Frustrating spins 5/2 on a bow tie

All 5 sites have spin s = 5/2. H = Σ J Sᵢ·Sⱼ over 6 bonds:
J = 4 on 1–4
J = 1 on 1–2, 1–3, 1–5
J = x on 2–3, 4–5
As x rises from 0, bound the first point x* at which the ground state's total spin changes.

Bounds are rounded outwards (lower ones down, upper ones up), and the intercepts and slopes of the states' lines are rounded up. Percentages come from the printed bounds.

Write H = A + xB. For x ≤ 0, Lieb–Mattis applies to the sublattices {1} and {2,3,4,5}, of spins 5/2 and 4×5/2 = 10, so S = 15/2. Let E be the lowest energy with S = 15/2, and F that of the other 12 sectors. Certified diagonalization (<0.1 s) gives, at x = 0:
S | multiplets | energy ≥ | slope ⟨B⟩ ≤
7/2 | 120 | −41.087 | −2.124
9/2 | 115 | −43.227 | −0.020
11/2 | 100 | −45.428 | 3.055
13/2 | 79 | −47.673 | 7.112
15/2 | 56 | −49.953 | 12.157
17/2 | 35 | −36.679 | 11.840
19/2 | 20 | −21.093 | 11.645
21/2 | 10 | −2.759 | 11.680
The 5 sectors left out have energy ≥ −39.037.

Split B into solvable pieces:
  S₂·S₃ ≥ −(5/2)×(5/2 + 1) = −8.75
  S₄·S₅ ≥ −(5/2)×(5/2 + 1) = −8.75
So B ≥ −8.75 − 8.75 = −17.5. By Weyl, F ≥ −47.673 − 17.5x while E's state at x = 0 gives E ≤ −49.952 + 12.157x, so x* ≥ 2.279/29.657 ≥ 0.0768.

E and F are concave, so they lie above their chords and below their states' lines ⟨A⟩ + x⟨B⟩. The spin holds while one of E's lines is under F's chords, and has changed once one of F's lines is under E's chords. A coarse scan first finds the spin changed at x = 0.5, so start there.
x = 0.5: E ≥ −43.906 with line −49.913 + 12.017x, and F ≥ −44.158 (S = 13/2) with line −47.623 + 6.933x.
  −49.913 + 12.017x minus F's chord is −2.24 at 0 and 0.2535 at 0.5, so x* ≥ 0.5×2.24/2.4935 ≥ 0.4491.
  −47.623 + 6.933x minus E's chord is 2.33 at 0 and −0.2505 at 0.5, so x* ≤ 0.5×2.33/2.5805 ≤ 0.4515.
x = 0.45: E ≥ −44.5072 with line −49.9223 + 12.0339x, and F ≥ −44.5048 (S = 13/2) with line −47.6348 + 6.9559x.
  [0, 0.45] is safe: at worst, at 0.45, −44.507 < −44.505.
  −49.9223 + 12.0339x minus F's chord is −0.002245 at 0.45 and 0.25265 at 0.5, so x* ≥ 0.45 + 0.05×0.002245/0.254895 ≥ 0.4504.
  −47.6348 + 6.9559x minus E's chord is 0.002555 at 0.45 and −0.25085 at 0.5, so x* ≤ 0.45 + 0.05×0.002555/0.253405 ≤ 0.4506.

So 0.4504 ≤ x* ≤ 0.4506. The width is 0.044% of the lower end, and Weyl's bound reached 17% of that end. To first order in x, S = 13/2 would cross at (−47.673 + 49.953)/(12.157 − 7.112) ≈ 0.452. Classical spins start to cant near 0.500. Further diagonalization finds a ground state with S = 13/2 at x = 0.452 and 0.5; S = 3/2 at x = 1, 1.5, 2 and 3; S = 5/2 at x = 5 and 10.